The one-dimensional exponential model of H₅²⁺

Three electrons on a continuous line repel by w(r) = exp(−r/2), in atomic units. Fixed nuclei of charges 1, 1, 1, 1 and 1 at x = −5, −3.5, −1, 2 and 5 attract each with v(x) = −exp(−|x + 5|/2) − exp(−|x + 3.5|/2) − exp(−|x + 1|/2) − exp(−|x − 2|/2) − exp(−|x − 5|/2). E is the lowest doublet, and E′ the lowest quartet. Nuclear repulsion is not included.

Bounds, including those on v and orbital energies, are rounded outwards (lower ones down, upper ones up). Gaps come from the printed numbers.

Cutting the line at ±12 with Neumann conditions can only lower E, and v ≥ −0.050 outside. With one, two or three electrons out there, their repulsion dropped and the rest bounded as below, the energy is at least −2.670 − 0.050 = −2.720, −1.515 − 2 × 0.050 = −1.615 or −3 × 0.050 = −0.150. So a lower bound for |x| < 12 holds on the whole line, up to −2.720.

At the nuclei, v(−5) = −1 − exp(−0.75) − exp(−2) − exp(−3.5) − exp(−5) = −1.645, v(−3.5) = −exp(−0.75) − 1 − exp(−1.25) − exp(−2.75) − exp(−4.25) = −1.837, v(−1) = −exp(−2) − exp(−1.25) − 1 − exp(−1.5) − exp(−3) = −1.695, v(2) = −exp(−3.5) − exp(−2.75) − exp(−1.5) − 1 − exp(−1.5) = −1.540 and v(5) = −exp(−5) − exp(−4.25) − exp(−3) − exp(−1.5) − 1 = −1.294. Inside the cuts, orbitals 1 to 4 have energies of at least −1.515, −1.289, −1.122, −0.902. Dropping w gives E ≥ −2 × 1.515 − 1.289 = −4.319.

A preliminary trial state gives E ≤ −3.57. Bazley's inequality w ≥ P[P(w + c)⁻¹P]⁻¹P − c holds for any projection P and shift c > 0. If P keeps the orbital products with energy under the cutoff −3.57 + 3c, all others stay at or above −3.57, and a finite matrix gives the bound. Projected singly, the pairs in the orbitals (1,1,2), even or odd under exchange, would trade means for harmonic means:
pair | number | ⟨w⟩ | 1/⟨1/(w + 0.1)⟩ − 0.1
(1,1) even | 1 | 0.532 | 0.414
(1,2) odd | 1.5 | 0.312 − 0.107 ≈ 0.205 | 0.147
(1,2) even | 0.5 | 0.312 + 0.107 ≈ 0.419 | 0.251
First order is about −4.319 + 0.532 + 1.5 × 0.205 + 0.5 × 0.419 ≈ −3.270. The cutoff −3.27 keeps 27 doublets and gives −3.584. The best trial state's main configurations in the first eight orbitals have these uncertified weights.
orbitals | energy | in that matrix's lowest state | in the best trial state
(1,1,3) | −2 × 1.515 − 1.122 = −4.152 | 0.4490 | 0.4358
(1,1,2) | −2 × 1.515 − 1.289 = −4.319 | 0.3578 | 0.3393
(1,1,4) | −2 × 1.515 − 0.902 = −3.932 | 0.0864 | 0.0905
(2,2,3) | −2 × 1.289 − 1.122 = −3.700 | 0.0392 | 0.0462
(1,2,4) | −1.515 − 1.289 − 0.902 = −3.706 | 0.0161 | 0.0188
(2,3,3) | −1.289 − 2 × 1.122 = −3.533 | 0.0112 | 0.0130
(1,3,4) | −1.515 − 1.122 − 0.902 = −3.539 | 0.0104 | 0.0109
all others | – | 0.0299 | 0.0455

Rayleigh–Ritz with walls at ±12 gives upper bounds, and gaps are relative to w's effect, 0.744.
c | cutoff | Neumann states | lower | upper | gap | time
0.1 | −3.27 | 27 | −3.584 | −3.566 | 2.4% | 40 ms
0.3 | −2.67 | 76 | −3.5777 | −3.5745 | 0.43% | 50 ms
0.7 | −1.47 | 340 | −3.57626 | −3.57527 | 0.13% | 0.12 s
1.5 | 0.93 | 1559 | −3.57575 | −3.57546 | 0.039% | 1.7 s
So −3.57575 ≤ E ≤ −3.57546. Removing electrons in turn (the least spin is lowest, by Lieb–Mattis) leaves H₅³⁺ in [−2.66917, −2.66916], costing 0.90629 to 0.90659, then H₅⁴⁺ in [−1.51411, −1.51410], costing 1.15505 to 1.15507.

The same method encloses the other state.
state | bound without w (inside the cuts) | main orbitals and weight | lower | upper | minus E
lowest quartet | −3.926 | (1,2,3), 77% | −3.471029 | −3.471005 | [0.104431, 0.104745]

Moving the five nuclei gives:
spacings | nuclear repulsion | that plus E | E′ − E
0.5, 1.5, 2, 2 | 2.9130 | [−1.8993, −1.8977] | [0.38778, 0.38960]
1, 2, 2.5, 2.5 | 2.0705 | [−2.04023, −2.03926] | [0.20626, 0.20735]
1.5, 2.5, 3, 3 | 1.505381 | [−2.07037, −2.07007] | [0.104431, 0.104745]
2, 3, 3.5, 3.5 | 1.1131 | [−2.05423, −2.05375] | [0.04940, 0.04997]
3, 4, 4.5, 4.5 | 0.6299 | [−1.97508, −1.97494] | [0.00954, 0.00973]
So along this path the total has a local minimum between (1, 2, 2.5, 2.5) and (2, 3, 3.5, 3.5).